Barta and Temple with polynomials for a quadratic-plus-quartic potential in a disc

(a) A particle in the unit disc, with ψ = 0 on the boundary, has H = −∇² + V with V = 2r² + 4r⁴ (ħ²/2m = 1). E₀ is its lowest energy. Enclose E₀.
(b) As in (a), with V = 2r² + 8r⁴.
(c) As in (a), with V = 2r² + 20r⁴.

Bounds are rounded outwards (lower ones down, upper ones up), the second level without V is rounded down, and energy variances are rounded up. Gaps and percentages come from the rounded numbers as printed.

(a) The ground state has no node, so work among radial states. Here ∇²ψ = ψ″ + ψ′/r, with weight r.

If ψ > 0 inside, Barta's inequality gives E₀ ≥ inf U, where U = Hψ/ψ.

For ψ = (1 − r²)(1 − r²/3) = 1 − 4r²/3 + r⁴/3, Hψ = 16/3 − 10r²/3 + 4r⁴/3 − 14r⁶/3 + 4r⁸/3, and
  (3 − r²)(U − 16/3) = 34r²/3 + 10r⁴ − 4r⁶ = r⁴(10 − 4r²) + 34r²/3 ≥ 0
so E₀ ≥ 16/3 > 5.3333.

Without V the second level of this sector is j² > 30, with j the second zero of the Bessel function of order 0. As
  V = 2r² + 4r⁴ ≥ 0
H's second level is E₁ ≥ 30 = ρ. If E₁ ≥ ρ, then (H − E₀)(H − ρ) ≥ 0, so a state of mean energy η < ρ and variance σ² gives Temple's bounds η − σ²/(ρ − η) ≤ E₀ ≤ η.

For ψ = 1 − 19r²/12 + 3r⁴/4 − r⁶/6, (H − 7)ψ = −2/3 + 13r²/12 + 19r⁴/12 − 11r⁶/3 + 8r⁸/3 − 2r¹⁰/3. Averaging over the normalized measure, ⟨rⁿ⟩ = 2/(n + 2). Then
  ‖ψ‖² = ⟨1 − 19r²/6 + 577r⁴/144 − 65r⁶/24 + 157r⁸/144 − r¹⁰/4 + r¹²/36⟩ = 1 − 19/12 + 577/432 − 65/96 + 157/720 − 1/24 + 1/252 = 7729/30240
  (ψ, (H − 7)ψ) = ⟨−2/3 + 77r²/36 − 91r⁴/144 − 21r⁶/4 + 455r⁸/48 − 569r¹⁰/72 + 11r¹²/3 − 17r¹⁴/18 + r¹⁶/9⟩ = −2/3 + 77/72 − 91/432 − 21/16 + 91/48 − 569/432 + 11/21 − 17/144 + 1/81 = −1121/9072
  ‖(H − 7)ψ‖² = ⟨4/9 − 13r²/9 − 15r⁴/16 + 599r⁶/72 − 1295r⁸/144 − 89r¹⁰/18 + 184r¹²/9 − 65r¹⁴/3 + 12r¹⁶ − 32r¹⁸/9 + 4r²⁰/9⟩ = 4/9 − 13/18 − 5/16 + 599/288 − 259/144 − 89/108 + 184/63 − 65/24 + 4/3 − 16/45 + 4/99 = 32393/332640
so η = 7 + (−1121/9072)/(7729/30240) = 2561/393 and σ² = (32393/332640)/(7729/30240) − (190/393)² < 0.148. Thus E₀ ≥ 2561/393 − 0.148/(30 − 2561/393) > 6.5102.

So 6.5102 ≤ E₀ ≤ 6.5166, a gap of 0.11% of the kinetic energy (5.81). Numerically (uncertified) E₀ ≈ 6.51345. On the same scale the lower bounds 5.3333 and 6.5102 miss it by 20% and 0.056%, and the upper by 0.054%.

(b) For ψ = (1 − r²)(1 − r²/3) = 1 − 4r²/3 + r⁴/3, Hψ = 16/3 − 10r²/3 + 16r⁴/3 − 10r⁶ + 8r⁸/3, and
  (3 − r²)(U − 16/3) = 34r²/3 + 22r⁴ − 8r⁶ = r⁴(22 − 8r²) + 34r²/3 ≥ 0
so E₀ ≥ 16/3 > 5.33333.

For ψ = (1 − r²)(1 − 29r²/40 + 19r⁴/80) = 1 − 69r²/40 + 77r⁴/80 − 19r⁶/80, Hψ = 69/10 − 67r²/5 + 131r⁴/10 − 95r⁶/8 + 289r⁸/40 − 19r¹⁰/10, and
  (1 − r)(1 + r)(80 − 58r² + 19r⁴)(U − 269/40) = 14 − 2879r²/20 + 21207r⁴/40 − 32889r⁶/40 + 578r⁸ − 152r¹⁰ = (r² − 1/4)²[(1 − r²)[152(r² − 175/152)² + 3893/380] + 497/80] + 97/256 + 81r²/640 ≥ 0
so E₀ ≥ 269/40 = 6.725.

As
  V = 2r² + 8r⁴ ≥ 0
H's second level is E₁ ≥ 30 = ρ.

For ψ = 1 − 7r²/4 + r⁴ − r⁶/4, (H − 7)ψ = −7r²/4 + 13r⁴/2 − 41r⁶/4 + 15r⁸/2 − 2r¹⁰. Averaging over the normalized measure, ⟨rⁿ⟩ = 2/(n + 2). Then
  ‖ψ‖² = ⟨1 − 7r²/2 + 81r⁴/16 − 4r⁶ + 15r⁸/8 − r¹⁰/2 + r¹²/16⟩ = 1 − 7/4 + 27/16 − 1 + 3/8 − 1/12 + 1/112 = 5/21
  (ψ, (H − 7)ψ) = ⟨−7r²/4 + 153r⁴/16 − 187r⁶/8 + 259r⁸/8 − 27r¹⁰ + 217r¹²/16 − 31r¹⁴/8 + r¹⁶/2⟩ = −7/8 + 51/16 − 187/32 + 259/40 − 9/2 + 31/16 − 31/64 + 1/18 = −137/2880
  ‖(H − 7)ψ‖² = ⟨49r⁴/16 − 91r⁶/4 + 625r⁸/8 − 319r¹⁰/2 + 3353r¹²/16 − 719r¹⁴/4 + 389r¹⁶/4 − 30r¹⁸ + 4r²⁰⟩ = 49/48 − 91/16 + 125/8 − 319/12 + 479/16 − 719/32 + 389/36 − 3 + 4/11 = 41/3168
so η = 7 + (−137/2880)/(5/21) = 32641/4800 and σ² = (41/3168)/(5/21) − (959/4800)² < 0.0145. Thus E₀ ≥ 32641/4800 − 0.0145/(30 − 32641/4800) > 6.79958.

So 6.79958 ≤ E₀ ≤ 6.80021, a gap of 0.011% of the kinetic energy (5.83). Numerically (uncertified) E₀ ≈ 6.799663. On the same scale the lower bounds 5.33333, 6.72500 and 6.79958 miss it by 25%, 1.3% and 0.0014%, and the upper by 0.0094%.

(c) For ψ = (1 − r²)(1 − r²/3) = 1 − 4r²/3 + r⁴/3, Hψ = 16/3 − 10r²/3 + 52r⁴/3 − 26r⁶ + 20r⁸/3, and
  (3 − r²)(U − 16/3) = 34r²/3 + 58r⁴ − 20r⁶ = r⁴(58 − 20r²) + 34r²/3 ≥ 0
so E₀ ≥ 16/3 > 5.33333.

For ψ = (1 − r²)(1 − 19r²/20 + 37r⁴/100) = 1 − 39r²/20 + 33r⁴/25 − 37r⁶/100, Hψ = 39/5 − 478r²/25 + 1471r⁴/50 − 909r⁶/25 + 1283r⁸/50 − 37r¹⁰/5, and
  (100 − 95r² + 37r⁴)(U − 37/5) = 40 − 429r² + 7681r⁴/5 − 1826r⁶ + 740r⁸ = 740(r⁴ − 913r²/740 + 1/5)² + (101761/1040)(r² − 104/319)² + 612151r⁴/38480 ≥ 0
so E₀ ≥ 37/5 = 7.4.

As
  V = 2r² + 20r⁴ ≥ 0
H's second level is E₁ ≥ 30 = ρ.

For ψ = 1 − 2r² + 7r⁴/5 − 2r⁶/5, (H − 8)ψ = −22r²/5 + 96r⁴/5 − 34r⁶ + 136r⁸/5 − 8r¹⁰. Averaging over the normalized measure, ⟨rⁿ⟩ = 2/(n + 2). Then
  ‖ψ‖² = ⟨1 − 4r² + 34r⁴/5 − 32r⁶/5 + 89r⁸/25 − 28r¹⁰/25 + 4r¹²/25⟩ = 1 − 2 + 34/15 − 8/5 + 89/125 − 14/75 + 4/175 = 188/875
  (ψ, (H − 8)ψ) = ⟨−22r²/5 + 28r⁴ − 1964r⁶/25 + 3096r⁸/25 − 2942r¹⁰/25 + 1692r¹²/25 − 552r¹⁴/25 + 16r¹⁶/5⟩ = −11/5 + 28/3 − 491/25 + 3096/125 − 1471/75 + 1692/175 − 69/25 + 16/45 = −692/7875
  ‖(H − 8)ψ‖² = ⟨484r⁴/25 − 4224r⁶/25 + 16696r⁸/25 − 38624r¹⁰/25 + 56772r¹²/25 − 10784r¹⁴/5 + 32096r¹⁶/25 − 2176r¹⁸/5 + 64r²⁰⟩ = 484/75 − 1056/25 + 16696/125 − 19312/75 + 56772/175 − 1348/5 + 32096/225 − 1088/25 + 64/11 = 4028/86625
so η = 8 + (−692/7875)/(188/875) = 3211/423 and σ² = (4028/86625)/(188/875) − (173/423)² < 0.0492. Thus E₀ ≥ 3211/423 − 0.0492/(30 − 3211/423) > 7.58882.

So 7.58882 ≤ E₀ ≤ 7.59102, a gap of 0.037% of the kinetic energy (5.97). Numerically (uncertified) E₀ ≈ 7.589325. On the same scale the lower bounds 5.33333, 7.40000 and 7.58882 miss it by 38%, 3.2% and 0.0085%, and the upper by 0.028%.